O(6) quantum rotors on the body-centred cubic lattice

Each site of the infinite body-centred cubic lattice has a unit vector n with 6 components, whose squared angular momentum L² has levels l(l + 4). A site has 8 neighbours.
H = ½ Σ L_i² − (2/3) Σ_⟨ij⟩ n_i·n_j.
Bound the ground-state energy per site, e.

Bounds are rounded outwards (lower ones down, upper ones up). Gaps come from the printed bounds.

Write the coupling as −(8/3)n·γn, where the matrix γ has 1/8 on bonds. Then −1 ≤ γ ≤ 1, and dropping L² gives e ≥ −8/3. Next give each bond the share |γ_ij| of its ends' kinetic energy. Its ground state is rotation invariant, and there it is |γ_ij| times the pendulum L² − (16/3) cos θ, with cos θ = n_i·n_j, which is tridiagonal on the zonal harmonics C_l, since cos θ C_l = ((l + 4)C_(l+1) + l C_(l−1))/(2l + 4). Its off-diagonal entries are negative, so putting any positive numbers in place of the C_l bounds it by the least ratio of a row's value to its C_l. Successive ratios C_l/C_(l−1) = 0.165, 0.107, 0.0882, 1, 1, … give at least −0.88. The shares add up to ½ per site, so e ≥ −0.440.

Completing a square gives L_i² ≥ div F_i − F_i² for any tangent field F_i. For a matrix B = b(γ), let F_i be the part of (Bn)_i tangent to the sphere, and s = n_i·(Bn)_i. Then L_i² ≥ 5(B_ii − s) + s² − (Bn)_i², and s² − 5s ≥ −25/4. What is left of H is a quadratic form in unit vectors, which its extreme eigenvalue bounds, so
e ≥ (5/2) tr b − 25/8 − ½ max(b² + (16/3)γ),
with the trace taken per site and the maximum over −1 ≤ γ ≤ 1. Closed walks give tr γ² = 8/8² = 1/8, tr γ⁴ = 216/8⁴ and tr γ⁶ = 8000/8⁶, while tr γ = tr γ³ = tr γ⁵ = 0.
b = 2.819 − 0.946γ has tr b = 2.819 and b² + (16/3)γ = 7.946761 − (161/750000)γ + 0.894916γ² ≤ 8.8419, so e ≥ −0.499.
b = 2.68 − 1.02γ − 0.3γ² has tr b = 2.6425 and b² + (16/3)γ = 7.1824 − (251/1875)γ − 0.5676γ² + 0.612γ³ + 0.09γ⁴ ≤ 7.19, so e ≥ −0.114.
b = 2.62 − 1.02γ − 0.26γ² − 0.11γ³ has tr b = 2.5875 and b² + (16/3)γ = 6.8644 − (43/3750)γ − 0.322γ² − 0.046γ³ + 0.292γ⁴ + 0.0572γ⁵ + 0.0121γ⁶ ≤ 6.865, so e ≥ −0.089.
The spherical model's b = √(16/3 + 1.4 − (16/3)γ) has tr b ≥ 2.5667 by Gauss quadrature, so e ≥ −0.075.

From above, independent rotors with |ψ|² = exp(κ cos θ) have ⟨cos θ⟩ = m(κ) = I₃(κ)/I₂(κ) and energy (5/8)κm − (8/3)m². No κ that was tried goes below 0. Let h = (16/3)γn. The Jastrow state |ψ|² = exp(½β Σ n·h) has, by parts, the energy ((5/8)β − ½)⟨n·h⟩. Take β = 0.37. Given the neighbours, n·h has the mean |h|m(β|h|). As m(x)/x falls, |h| ≤ 16/3, and ⟨h²⟩ ≥ 32/9 by Griffiths' inequality, ⟨n·h⟩ ≥ (2/3)m(148/75) ≥ 0.2034, and e ≤ −0.054. Let |ψ|² be the distribution of the directions of Gaussian vectors, each component with covariance R = (16/3 + 3.2 − (16/3)γ)^(−1/2). Their correlation ρ ≥ 0.0431 across bonds gives ⟨n_i·n_j⟩ = (75π/256)ρ ₂F₁(½, ½; 4; ρ²) ≥ 0.0396. The kinetic energy is ⅛ of the Fisher information under rotations, which forgetting the lengths can't raise. So it is at most (15/4)(R_ii (R⁻¹)_ii − 1) ≤ 0.0542, and e ≤ 0.0542 − 8/3 × 0.0396 ≤ −0.051.

The table collects the lower bounds, by the degree of b. Gaps to −0.054 are relative to the best trial state's |e|, 0.054.
method | e ≥ | gap | seconds
single bonds | −0.440 | 715% | –
degree 1 | −0.499 | 824% | 0.01
degree 2 | −0.114 | 111% | 0.007
degree 3 | −0.089 | 65% | 0.01
degree 5 | −0.077 | 43% | 0.02
degree 8 | −0.075 | 39% | 0.04
square root | −0.075 | 39% | 0.2
So −0.075 ≤ e ≤ −0.054. Second-order perturbation theory gives −(4 × 4/9)/30 ≈ −0.059, which isn't excluded. Spin waves give −8/3 + 5/2 × 2.266 ≈ 3.00, above a trial state.

With the coupling scaled, and the better lower bound's gap relative to the size of the upper bound:
factor | e ≥ (bonds) | e ≥ (square root) | e ≤ | state | gap
1/8 | −0.007404 | −0.001112 | −0.000924 | Jastrow | 20%
1/4 | −0.02947 | −0.00447 | −0.00368 | Jastrow | 21%
1/2 | −0.1161 | −0.0180 | −0.0144 | Jastrow | 25%
2 | −1.506 | −0.449 | −0.240 | Gaussian | 87%
4 | −4.50 | −2.47 | −2.03 | product | 22%
16 | −28.38 | −23.14 | −22.42 | product | 3.2%